Does a stack of four dielectric layers reflect at every angle up to 60°?

An infinite stack of period 1 has thicknesses d = 0.7, 0.1, 0.1 and 0.1 and permittivities ε = 12.5, 8, 16 and 4. Let ν be the period over the vacuum wavelength, and λ = (2πν)². Light that has angle θ in vacuum obeys −(p u′)′ = λ w u, with p = 1 and w = ε − sin²θ for TE waves, or p = 1/ε and w = 1 − sin²θ/ε for TM waves. The first gap runs from ν₁ to ν₂. Is any frequency in it for both polarizations and all θ ≤ 60°?

Bounds are rounded outwards (lower ones down, upper ones up). Percentages come from the printed numbers.

As θ grows w falls, so by min–max every edge rises, and only ν₂ at 0° and ν₁ at 60° matter. At 0° the two polarizations have the same bands, so start there with TE. The edges are the two lowest antiperiodic eigenvalues λⱼ = 1/xⱼ, and by Hadamard's theorem the period's transfer matrix has (2 + tr T)/4 = Π(1 − λxⱼ). A layer with r = d/p, m = wd and φ² = λrm multiplies (u, pu′) by [[cos φ, r sin φ/φ], [−λm sin φ/φ, cos φ]]. The running product T is a power series with exact rational coefficients, shown here cut short and rounded:

through layer | r | m | T₁₁ | T₁₂ | T₂₁ | T₂₂
1 | 0.7 | 8.75 | 1 − 3.0625λ + 1.5632λ² | 0.7 − 0.71458λ | −8.75λ + 8.9323λ² | 1 − 3.0625λ + 1.5632λ²
2 | 0.1 | 0.8 | 1 − 3.9775λ + 2.5908λ² | 0.8 − 1.0502λ | −9.55λ + 11.743λ² | 1 − 3.6625λ + 2.2651λ²
3 | 0.1 | 1.6 | 1 − 5.0125λ + 4.1098λ² | 0.9 − 1.4831λ | −11.15λ + 18.914λ² | 1 − 5.0225λ + 4.2735λ²
4 | 0.1 | 0.4 | 1 − 6.1475λ + 6.1090λ² | 1 − 2.004λ | −11.55λ + 21.144λ² | 1 − 5.4025λ + 4.9697λ²

The full, unrounded product has
(2 + tr T)/4 ≈ 1 − 2.8875 λ + 2.769656 λ² − 1.059505 λ³ + 0.2163462 λ⁴ − 0.02739588 λ⁵ + …

The xⱼ are the Green's operator's eigenvalues, all positive, and Newton's identities give its traces sₙ = Σ xⱼⁿ:
s₁ = Σr Σm/4 = 1×11.55/4 = 2.8875
s₂ ≈ 2.8875 s₁ − 2.769656 × 2 ≈ 2.798344
s₃ ≈ 2.8875 s₂ − 2.769656 s₁ + 1.059505 × 3 ≈ 3.261352
s₄ ≈ 2.8875 s₃ − 2.769656 s₂ + 1.059505 s₁ − 0.2163462 × 4 ≈ 3.860640
s₅ ≈ 2.8875 s₄ − 2.769656 s₃ + 1.059505 s₂ − 0.2163462 s₁ + 0.02739588 × 5 ≈ 4.591914

Since x₁ ≤ s₁, ν₁ ≥ 0.0936 (Lyapunov, Krein). The ratio sₙ/sₙ₋₁ bounds x₁ from below, being a weighted mean of the xⱼ. Likewise the roots of (s₃ − xs₂)(s₅ − xs₄) = (s₄ − xs₃)² are Ritz values, and bound x₁ and x₂ from below. From these s₂ to s₅, x² − 1.55016x + 0.427032 ≈ 0, so x₁ ≥ 1.1918 and x₂ ≥ 0.358. Each leaves less of s₅ for the other: x₁⁵ + x₂⁵ ≤ s₅, with x₂ ≤ x₁, gives x₁ ≤ 1.3561 and x₂ ≤ 1.17. The exact traces confirm all four. Without rounding, in terms of ν = 1/(2π√x), and ending at other traces, against a true gap of about 0.009113 (uncertified, from the roots of 2 + tr T):

last trace | ν₁ | ν₂ | share of the gap proved
1 | ≥ 0.0936 | ≥ 0.132 | none
2 | [0.123, 0.162] | ≥ 0.146 | none
3 | [0.130, 0.148] | ≥ 0.146 | none
4 | [0.134, 0.147] | [0.147, 0.535] | none
5 | [0.1366, 0.1458] | [0.147, 0.266] | 13.2%
6 | [0.1391, 0.1450] | [0.147, 0.169] | 21.9%
7 | [0.1420, 0.1433] | [0.1504, 0.1536] | 77.9%
8 | [0.14260, 0.14275] | [0.15157, 0.15198] | 96.8%
9 | [0.142661, 0.142677] | [0.151755, 0.151805] | 99.6%

For TM at 60°:

through layer | r | m | T₁₁ | T₁₂ | T₂₁ | T₂₂
1 | 8.75 | 0.658 | 1 − 2.8788λ + 1.3812λ² | 8.75 − 8.3964λ | −0.658λ + 0.63141λ² | 1 − 2.8788λ + 1.3812λ²
2 | 0.8 | 0.090625 | 1 − 3.4414λ + 1.9973λ² | 9.55 − 11.026λ | −0.748625λ + 0.91724λ² | 1 − 3.7080λ + 2.2563λ²
3 | 1.6 | 0.0953125 | 1 − 4.7155λ + 3.7587λ² | 11.15 − 17.728λ | −0.84394λ + 1.3048λ² | 1 − 4.6945λ + 3.6140λ²
4 | 0.4 | 0.08125 | 1 − 5.0693λ + 4.3591λ² | 11.55 − 19.789λ | −0.92519λ + 1.7020λ² | 1 − 5.6166λ + 5.1357λ²

The full, unrounded product has
(2 + tr T)/4 ≈ 1 − 2.671479 λ + 2.373683 λ² − 0.8418606 λ³ + 0.1595272 λ⁴ − 0.01876203 λ⁵ + …

s₁ = Σr Σm/4 = 11.55×0.9251875/4 = 2.67147890625
s₂ ≈ 2.671479 s₁ − 2.373683 × 2 ≈ 2.389434
s₃ ≈ 2.671479 s₂ − 2.373683 s₁ + 0.8418606 × 3 ≈ 2.567660
s₄ ≈ 2.671479 s₃ − 2.373683 s₂ + 0.8418606 s₁ − 0.1595272 × 4 ≈ 2.798595
s₅ ≈ 2.671479 s₄ − 2.373683 s₃ + 0.8418606 s₂ − 0.1595272 s₁ + 0.01876203 × 5 ≈ 3.060784

From these s₂ to s₅, x² − 1.35592x + 0.285821 ≈ 0, so x₁ ≥ 1.0948 and x₂ ≥ 0.261. Then x₁ ≤ 1.2507 and x₂ ≤ 1.09. The exact traces confirm all four. Without rounding, in terms of ν = 1/(2π√x), and ending at other traces, against a true gap of about 0.0074185:

last trace | ν₁ | ν₂ | share of the gap proved
1 | ≥ 0.0973 | ≥ 0.137 | none
2 | [0.128, 0.169] | ≥ 0.152 | none
3 | [0.136, 0.154] | ≥ 0.152 | none
4 | [0.139, 0.153] | [0.152, 0.581] | none
5 | [0.1423, 0.1522] | [0.152, 0.312] | none
6 | [0.1444, 0.1517] | [0.153, 0.185] | 17.5%
7 | [0.1481, 0.1503] | [0.1550, 0.1596] | 63.4%
8 | [0.14917, 0.14945] | [0.15642, 0.15703] | 94.0%
9 | [0.149291, 0.149321] | [0.156686, 0.156759] | 99.3%

So ν₁ at 60° lies in [0.149291, 0.149321] for TM, and nine traces likewise put it in [0.147226, 0.147240] for TE, against [0.151755, 0.151805] for ν₂ at 0°. Hence 0.149321 < ν < 0.151755 is in the gap throughout, which is 27% of the gap proved at 0°.